A moment hierarchy for Fe₅₀Cu₁₂ as a deltoidal hexecontahedron

Sites 1…14, 16, 17, 18, 20, 21, 22, 24…28, 30…34, 36, 37, 38, 40, 42, 44…52, 54, 55, 56, 58, 59, 60 are Fe³⁺ (s = 5/2); sites 15, 19, 23, 29, 35, 39, 41, 43, 53, 57, 61, 62 are Cu²⁺ (s = 1/2). H = Σ J Sᵢ·Sⱼ over 120 bonds (model values, cm⁻¹):
J = 40 on the path 38–39–…–44, 2–23, 2–41, 4–19, 4–41, 6–19, 6–43, 8–15, 8–43, 10–15, 10–57, 12–15, 12–61, 14–15, 14–29, 15–16, 16–19, 18–19, 18–29, 19–20, 20–23, 22–23, 22–29, 23–24, 23–26, 24–39, 26–35, 28–29, 28–35, 29–30, 30–61, 32–35, 32–61, 34–35, 34–62, 35–36, 36–39, 38–62, 39–50, 41–48, 43–46, 44–57, 46–53, 48–53, 50–53, 52–53, 52–62, 53–54, 54–57, 56–57, 56–62, 57–58, 58–61, 60–61, 60–62
J = 10 on the path 1–2–…–14, the path 24–25–…–28, the path 30–31–…–34, the path 44–45–…–52, 1–24, 1–40, 3–20, 5–42, 7–16, 9–44, 11–58, 13–30, 14–17, 16–17, 17–18, 18–21, 20–21, 21–22, 22–27, 25–36, 28–31, 33–60, 34–37, 36–37, 37–38, 38–51, 40–49, 42–47, 45–54, 52–55, 54–55, 55–56, 56–59, 58–59, 59–60
It has 3.3×10⁴² states and 120 site symmetries. Enclose its ground-state energy E₀.

Bounds are rounded outwards (lower ones down, upper ones up). Gaps and percentages come from the printed bounds.

Luttinger–Tisza. As a matrix, J + diag(μ) ⪰ 0 for μ = 30.1 on {1,3,5,7,9,11,13,17,21,25,27,31,33,37,45,47,49,51,55,59}, 43.5 on {2,4,6,8,10,12,14,16,18,20,22,24,26,28,30,32,34,36,38,40,42,44,46,48,50,52,54,56,58,60} and 683.2 on {15,19,23,29,35,39,41,43,53,57,61,62}. Then H + ½Σ μSᵢ² is a sum of squares, and E₀ ≥ −½Σ μ s(s+1) = −½(20×30.1×8.75 + 30×43.5×8.75 + 12×683.2×0.75) ≥ −11417.6. With s² instead, unentangled states have ⟨H⟩ ≥ −6984.2.

Or split H into solvable pieces and their symmetry images, and add up the minima. S(A) sums the spins on the sites A:
  40 S₁₅·S(8,10,12,14,16) ≥ −40×(1/2)×(25/2 + 1) = −270 [12 images]
  10 S₁·S(2,24,40) ≥ −10×(5/2)×(15/2 + 1) = −212.5 [20 images]
So E₀ ≥ −12×270 − 20×212.5 = −7490. Luttinger–Tisza's optimum would make 40 S₁₅·S(8,10,12,14,16) ≈ −512, below its minimum.

Matrix-product states of spin 18 keeping 10, 30, 100 and 300 multiplets (830 s) certify E₀ ≤ −6907.5, −7134.8, −7203.7 and −7235.1. From below, minimize ⟨H⟩ over moments that obey ⟨O†O⟩ ≥ 0 for O in a growing span of operators, and two commutator conditions that any ground state meets. Quadratics are Sᵢ·Sⱼ, Sᵢ×Sⱼ and the symmetric traceless tensors SᵢᵃSⱼᵇ (also with i = j). Gaps are relative to the best trial energy, −7235.1:
  the identity and the 62 spins, which is Luttinger–Tisza with the best μ (32 moments, <0.1 s): E₀ ≥ −11398.2, gap 58%
  + quadratics on the 120 bonds (326 moments, 1 s): E₀ ≥ −7395.9, gap 2.2%
  + quadratics on 360 pairs within distance 2 (1870 moments, 20 s): E₀ ≥ −7316.1, gap 1.1%
  + ⟨[H, Sᵢ·Sⱼ×Sₖ]⟩ = 0 on connected sites (1870 moments, 14 s): no gain at this precision
  + ⟨[O†, [H, O]]⟩ ≥ 0 on bonds (1870 moments, 19 s): no gain at this precision
So −118.01 ≤ E₀/62 ≤ −116.69. Entanglement gains at least −6984.2 + 7235.1 = 250.9 cm⁻¹, and the enclosure's width, 81, is 32% of that.

The quadratics gain 4082.1 in reaching −7316.1. That bound falls to −7440.8 (3% of the gain lost) without Sᵢ·Sⱼ, falls to −7833.8 (13% of the gain lost) without Sᵢ×Sⱼ and barely changes without the tensors.

Uncertified mean ⟨Sᵢ·Sⱼ⟩ in the last relaxation (trial state in brackets), for 660 of the 1891 pairs:
  distance 1: −6.89 (−6.80) on 60 pairs like 1–2, −1.32 (−1.31) on 60 pairs like 2–23
  distance 2: 5.86 (5.88) on 30 pairs like 1–3, 1.19 (1.18) on 60 pairs like 1–23, 6.04 (5.99) on 60 pairs like 2–4, 5.84 (5.73) on 60 pairs like 2–22, 0.22 (0.22) on 30 pairs like 15–19
  distance 3: −5.86 (−5.78) on 120 pairs like 1–4
  distance 4: 5.72 (5.61) on 60 pairs like 1–5
  distance 5: −5.70 (−5.53) on 120 pairs like 1–6
The pieces' gap of 3.5% arises as the trial state's unrounded correlations give 40 S₁₅·S(8,10,12,14,16) ≈ −262.7 against −270 and 10 S₁·S(2,24,40) ≈ −204.1 against −212.5.

With ⟨H⟩ at most the trial energy, quadratics and commutators certify that in any ground state ⟨Sᵢ·Sⱼ⟩, averaged over the 60 pairs like 2–23, is in [−1.35, −1.28], below the unentangled limit −1.25. Likewise 236.5 ≤ S(S+1) ≤ 566.3, so the total spin is between 15 and 23. As no loop is frustrated, Lieb–Mattis does better, and gives exactly 19.